The saturation field of a spin-(½, ½, 3/2) Heisenberg strip with three sites and three squares per cell

Each cell n ∈ ℤ has spins aₙ, bₙ and cₙ of lengths ½, ½ and 3/2 (ħ = 1), and

H = H₀ − h Sᶻ_total, with H₀ = Σₙ [aₙ·bₙ + aₙ·aₙ₊₁ + bₙ·bₙ₊₁ + bₙ·cₙ + cₙ·aₙ₊₁].

Bracket h_sat, the least h at which the polarized state is a ground state.

Upper bounds are rounded up.

The polarized state has ⟨H₀⟩ = 3 × 1/4 + 2 × 3/4 = 2.25 per cell. A magnon (one spin lowered by a step) of momentum k costs an eigenvalue of h + T, where the Hermitian matrix T has

T_aa = −3 + cos k, T_bb = −3 + cos k, T_cc = −1, T_ab = 0.5, T_ac = 0.5√3 e^(−ik), T_bc = 0.5√3.

With u = cos k, det(h + T) = h³ + 2uh² − 7h² + u²h − 8uh + 13.25h − u² + 5.25u − 4.25. This is h(h − 2.5)² at k = 0 and (h − 3.5)(h² − 5.5h + 3) at k = π. Over all k, the largest root in h occurs at k = π. Below it a magnon lowers the energy, so h_sat ≥ h₁ = (11 + √73)/4 ≈ 4.88600.

For each spin let ν = s − Sᶻ and β = S⁺/√(2s). Then, summing the quadratic form over sites, H = const + β†(h + T)β + V, with

V = Σₙ [ν(aₙ)ν(bₙ) + ν(aₙ)ν(aₙ₊₁) + ν(bₙ)ν(bₙ₊₁) + ν(bₙ)ν(cₙ) + ν(cₙ)ν(aₙ₊₁) + (h − 1) ν(cₙ)(ν(cₙ) − 1)/3].

Every part is nonnegative at h₁, so h_sat = h₁ exactly.

For comparison, H is the sum of the translates of

K = (1/2) (a₁·b₁ + a₂·b₂) + a₁·a₂ + b₁·b₂ + b₁·c₁ + c₁·a₂ − h[(1/2) (aᶻ₁ + aᶻ₂ + bᶻ₁ + bᶻ₂) + cᶻ₁],

whose polarized state lies below all its states with 1, 2, 3 and 4 magnons beyond h ≈ 5.6794, 5.096, 3.082 and 2.028 respectively (no larger number needs more than the highest of these), so h_sat ≤ 5.680. Adding to K the best terms that cancel between translates gives 4.88601.

With coupling g on cₙ·aₙ₊₁, the cluster c₁…c₃ confirms each h₁ as h_sat to 0.00001:

g | h₁ | reached at
−1 | (7 + √97)/4 ≈ 4.2122 | k = π
0.25 | 4.3987 | k = π
0.5 | 4.5 | k = π
1.5 | 5.5596 | k = π
2 | 6.4011 | k = π
3 | 8.2573 | k = π